Certified correlations of the spin-1 Heisenberg zigzag ladder with unequal legs

Each cell n ∈ ℤ has spins aₙ and bₙ of length 1 (ħ = 1), and

H = Σₙ [aₙ·bₙ + bₙ·aₙ₊₁ + 0.5 aₙ·aₙ₊₁ + 0.25 bₙ·bₙ₊₁].

Bound the mean of O = aₙ·aₙ₊₁, averaged over n, in every ground state, and then other correlations.

Bounds are rounded outwards (lower ones down, upper ones up). Widths come from the printed bounds.

The spectrum of O runs from −2 to 1. A matrix-product state of bond dimension χ = 48 has energy at most U = −2.3454 per cell. A ground state of H is a trial state for H + tΣₙO, so if that operator's energy is at least L(t), then t⟨O⟩ ≥ L(t) − U.

For t = 0.25, that operator is the sum of the translates of

K = 0.3 a₁·b₁ + 0.7 a₂·b₂ + 0.7 b₁·a₂ + 0.3 b₂·a₃ + 0.375 a₁·a₂ + 0.375 a₂·a₃ + 0.25 b₁·b₂.

The lowest sectors of K begin at −2.334 for total spin 0, −2.3491 for 1 and −2.204 for 2. So ⟨O⟩ ≥ (−2.350 + 2.3454)/0.25 ≥ −0.019.

For t = −0.25, take

K = 0.25 a₁·b₁ + 0.75 a₂·b₂ + 0.75 b₁·a₂ + 0.25 b₂·a₃ + 0.125 a₁·a₂ + 0.125 a₂·a₃ + 0.25 b₁·b₂.

The lowest sectors of K begin at −2.466 for total spin 0, −2.4791 for 1 and −2.142 for 2. So ⟨O⟩ ≤ (−2.480 + 2.3454)/(−0.25) ≤ 0.539.

Averaged over translations, any state's density matrix on the consecutive sites a₁, b₁, a₂, b₂, a₃, b₃, a₄ (written a₁…a₄) has equal marginals on its first and last five spins. Minimizing the energy over all such matrices, at round values of t picked with hindsight from the optimization below, gives:

t | L(t) | ⟨O⟩
−0.1 | −2.3899 | ≤ 0.445
−0.05 | −2.3671 | ≤ 0.434
−0.02 | −2.35460 | ≤ 0.460
0.02 | −2.34077 | ≥ 0.231
0.05 | −2.3321 | ≥ 0.266
0.1 | −2.3204 | ≥ 0.250

With t optimized for each side (in places only coarsely), and shown rounded, the interval closes as follows. Each row rests on separate certificates, which are not printed. Widths are fractions of the operator's spectral range.

best cluster tried of each length, by L(0) | L(0) | best t found (lower, upper) | ⟨O⟩ | width | time
a₁…b₂ | −2.404 | 0.1906, −0.2068 | −0.600 to 0.539 | 38% | 0.06 s
a₁…a₃ | −2.383 | 0.1743, −0.209 | 0.048 to 0.486 | 15% | 0.09 s
a₁…b₃ | −2.3530 | 0.098, −0.13 | 0.202 to 0.461 | 8.6% | 0.3 s
a₁…a₄ | −2.3474 | 0.050, −0.050 | 0.266 to 0.433 | 5.6% | 6 s

Without any U, a₁…a₄ allows −1.501 to 1; with U = −1.414 (χ = 1), −1.406 to 1; with U = −2.333 (χ = 2), 0.140 to 0.528; with U = −2.3365 (χ = 4), 0.166 to 0.510; with U = −2.3435 (χ = 8), 0.236 to 0.464.

The same method bounds other means. The last two columns, from the density matrix that gives L(0) and from the trial state, are uncertified.

operator | spectral range | proved on a₁…a₄ | width | at L(0) | trial state
aₙ·bₙ | 3 | −1.343 to −1.272 | 2.4% | −1.306 | −1.316
aₙ·aₙ₊₁ | 3 | 0.266 to 0.433 | 5.6% | 0.345 | 0.373
bₙ·bₙ₊₁ | 3 | 0.291 to 0.453 | 5.4% | 0.369 | 0.398
(aₙ·bₙ)² | 3 | 1.847 to 2.048 | 6.7% | 1.941 | 1.968
aₙ·bₙ₊₁ | 3 | −0.100 to 0.114 | 7.1% | 0.009 | −0.043
aₙ·aₙ₊₂ | 3 | −0.231 to 0.006 | 7.9% | −0.118 | −0.050
bₙ·bₙ₊₂ | 3 | −0.270 to −0.020 | 8.3% | −0.157 | −0.068
aₙ·bₙ₊₂ | 3 | −0.119 to 0.410 | 18% | 0.100 | 0.055

These averages over n have consequences. The spins aₙ and bₙ are entangled for at least some n, as −1.272 < −1, the limit for separable states. The term 0.5 aₙ·aₙ₊₁ has a positive mean energy, at least 0.133. The term 0.25 bₙ·bₙ₊₁ has a positive mean energy, at least 0.072. The signs of ⟨aₙ·bₙ₊₁⟩, ⟨aₙ·aₙ₊₂⟩ and ⟨aₙ·bₙ₊₂⟩ stay open.